Bound states of a network with eight attractive vertices and two leads

The wires are BH, DF, DG, DL, GI, IJ of length 1; AB, AC, AD, CE, FH, HK, KL of length 2. Half-infinite leads start at D and G. A continuous ψ has the energy ∫ψ′² + Σαψ(vertex)², with α = −2 at A, C, I and L; α = −1 at B, F, J and K; α = 0 at D, E, G and H. Count the levels λ = −κ² below the continuum, and bound them.

Bounds on λ and κ are rounded outwards (lower ones down, upper ones up), and for the supersolution κ coth κℓ is rounded down and κ/sinh κℓ up. Percentages and factors come from the printed bounds, and are rounded up.

For given vertex values, named after the vertices, the least energy is approached with ψ linear on the wires and nearly constant on the leads:

−A²/2 + B²/2 − C² + 7D²/2 + E²/2 + F²/2 + 2G² + 2H² − L²/2 − AB − AC − AD − 2BH − CE − 2DF − 2DG − 2DL − FH − 2GI − HK − 2IJ − KL
= (1/2)(E − C)² − (3/2)(C + A/3)² − (1/3)(A + 3B/2 + 3D/2)² + (5/4)(B + 3D/5 − 4H/5)² + (1/2)(F − 2D − H)² + 2(G − D/2 − I/2)² + (7/10)(H − 4D/7 − 5K/7)² − (1/2)(I + D + 2J)² + 2(J + D/2)² + (15/14)(D − 4K/15 − 14L/15)² − (13/30)(K + 23L/13)² − (1/13)L².

With five negative squares, there are exactly five negative levels.

Cutting every wire at its midpoint lowers all levels, and forcing ψ = 0 at a vertex's neighbours raises the lowest. Either way, each attractive vertex is left at the centre of a star, whose κ solves one equation.

vertex | cut star | pinned star
A | κ[3 tanh(κ)] = 2, κ ≤ 0.92 | κ[3 coth(2κ)] = 2, κ ≥ 0.517
B, F | κ[tanh(κ/2) + tanh(κ)] = 1, κ ≤ 0.888 | unbound: Σ1/ℓ = 3/2 ≥ 1
C | κ[2 tanh(κ)] = 2, κ ≤ 1.2 | κ[2 coth(2κ)] = 2, κ ≥ 0.957
I | κ[2 tanh(κ/2)] = 2, κ ≤ 1.544 | unbound: Σ1/ℓ = 2 ≥ 2
J | κ[tanh(κ/2)] = 1, κ ≤ 1.544 | unbound: Σ1/ℓ = 1 ≥ 1
K | κ[2 tanh(κ)] = 1, κ ≤ 0.772 | unbound: Σ1/ℓ = 1 ≥ 1
L | κ[tanh(κ/2) + tanh(κ)] = 2, κ ≤ 1.362 | κ[coth(κ) + coth(2κ)] = 2, κ ≥ 0.742

So −2.39 ≤ λ₁ ≤ −0.915.

For given vertex values, the least energy plus κ²∫ψ² is a quadratic form. Its matrix Q has the diagonal α + κ×(leads) + Σκ coth κℓ and the off-diagonals −κ/sinh κℓ. At κ = 1.38, (κ coth κℓ, κ/sinh κℓ) is (1.566, 0.742) for ℓ = 1; (1.391, 0.176) for ℓ = 2. Rounded down and applied to (1, 1, 1, 1, 1, 1, 3, 1, 16, 21, 1, 1), Q gives

A: 2.173×1 − 0.176×(1 + 1 + 1) = 1.645
B: 1.957×1 − 0.176×1 − 0.742×1 = 1.039
C: 0.782×1 − 0.176×(1 + 1) = 0.43
D: 7.469×1 − 0.176×1 − 0.742×(1 + 3 + 1) = 3.583
E: 1.391×1 − 0.176×1 = 1.215
F: 1.957×1 − 0.742×1 − 0.176×1 = 1.039
G: 4.512×3 − 0.742×(1 + 16) = 0.922
H: 4.348×1 − 0.742×1 − 0.176×(1 + 1) = 3.254
I: 1.132×16 − 0.742×(3 + 21) = 0.304
J: 0.566×21 − 0.742×16 = 0.014
K: 1.782×1 − 0.176×(1 + 1) = 1.43
L: 0.957×1 − 0.742×1 − 0.176×1 = 0.039

Such a positive vector with no negative row (a supersolution) makes Q positive semidefinite, so λ₁ ≥ −1.9044. In general Q has one negative pivot for each level below −κ². Take the pivots from A to L.

At κ = 1.37 they are 2.14, 1.93, 0.748, 7.41, 1.34, 1.87, 4.41, 4.02, 0.993, 0.0010, 1.76, 0.750, and at 1.369 the negative one is J's −0.0011, so −1.8769 ≤ λ₁ ≤ −1.8741.
At κ = 1.032 they are 1.20, 1.34, 0.070, 5.98, 0.040, 1.25, 3.53, 2.25, 0.463, −1.20, 1.10, 0.137, and at 1.031 the negative ones are H's −4.4 and J's −1.1, so −1.0651 ≤ λ₂ ≤ −1.0629.
At κ = 0.934 they are 0.939, 1.16, −0.141, 5.71, 1.59, 1.12, 3.34, 2.52, 0.324, −2.05, 0.925, 0.0021, and at 0.933 the negative ones are C's −0.14, J's −2.1 and L's −5.2×10⁻⁵, so −0.8724 ≤ λ₃ ≤ −0.8704.
At κ = 0.604 they are 0.167, −0.098, 7.51, 4.09, 0.657, 0.610, 2.52, −0.545, −0.056, 15.9, 0.735, 0.0081, and at 0.603 the negative ones are B's −0.11, H's −0.60, I's −0.060 and L's −0.023, so −0.3649 ≤ λ₄ ≤ −0.3636.
At κ = 0.0743 they are −0.489, 1.01, −0.739, 3.92, 0.832, 0.249, 1.56, 0.635, −0.663, 1.51, −0.383, 6.0×10⁻⁵, and at 0.0742 the negative ones are A's −0.49, C's −0.74, I's −0.66, K's −0.38 and L's −0.00013, so −0.005521 ≤ λ₅ ≤ −0.005505.

Against those upper bounds, κ² of the deepest cut stars overstates the binding energies by at most 28%, a factor of 2.3, a factor of 2.2, a factor of 4.0 and a factor of 154, and the supersolution, with κ set just above the numerical ground state's, overstates the first by at most 1.7%.

With R the inverse of the zero-energy form's matrix, changing one α by −1/Rᵥᵥ makes that form singular, and a level passes through zero.

vertex | α | Rᵥᵥ | the count becomes
A | −2 | −12 | 4 for α ≥ −23/12 ≈ −1.92
B | −1 | −14 | 4 for α ≥ −13/14 ≈ −0.929
C | −2 | −2 | 4 for α ≥ −3/2
D | 0 | −2 | 4 for α ≥ 1/2
E | 0 | 0 | 5 for every α
F | −1 | 5 | 6 for α < −6/5
G | 0 | 0 | 5 for every α
H | 0 | −13 | 4 for α ≥ 1/13 ≈ 0.0769
I | −2 | 0 | 5 for every α
J | −1 | 0 | 5 for every α
K | −1 | −43 | 4 for α ≥ −42/43 ≈ −0.977
L | −2 | −13 | 4 for α ≥ −25/13 ≈ −1.92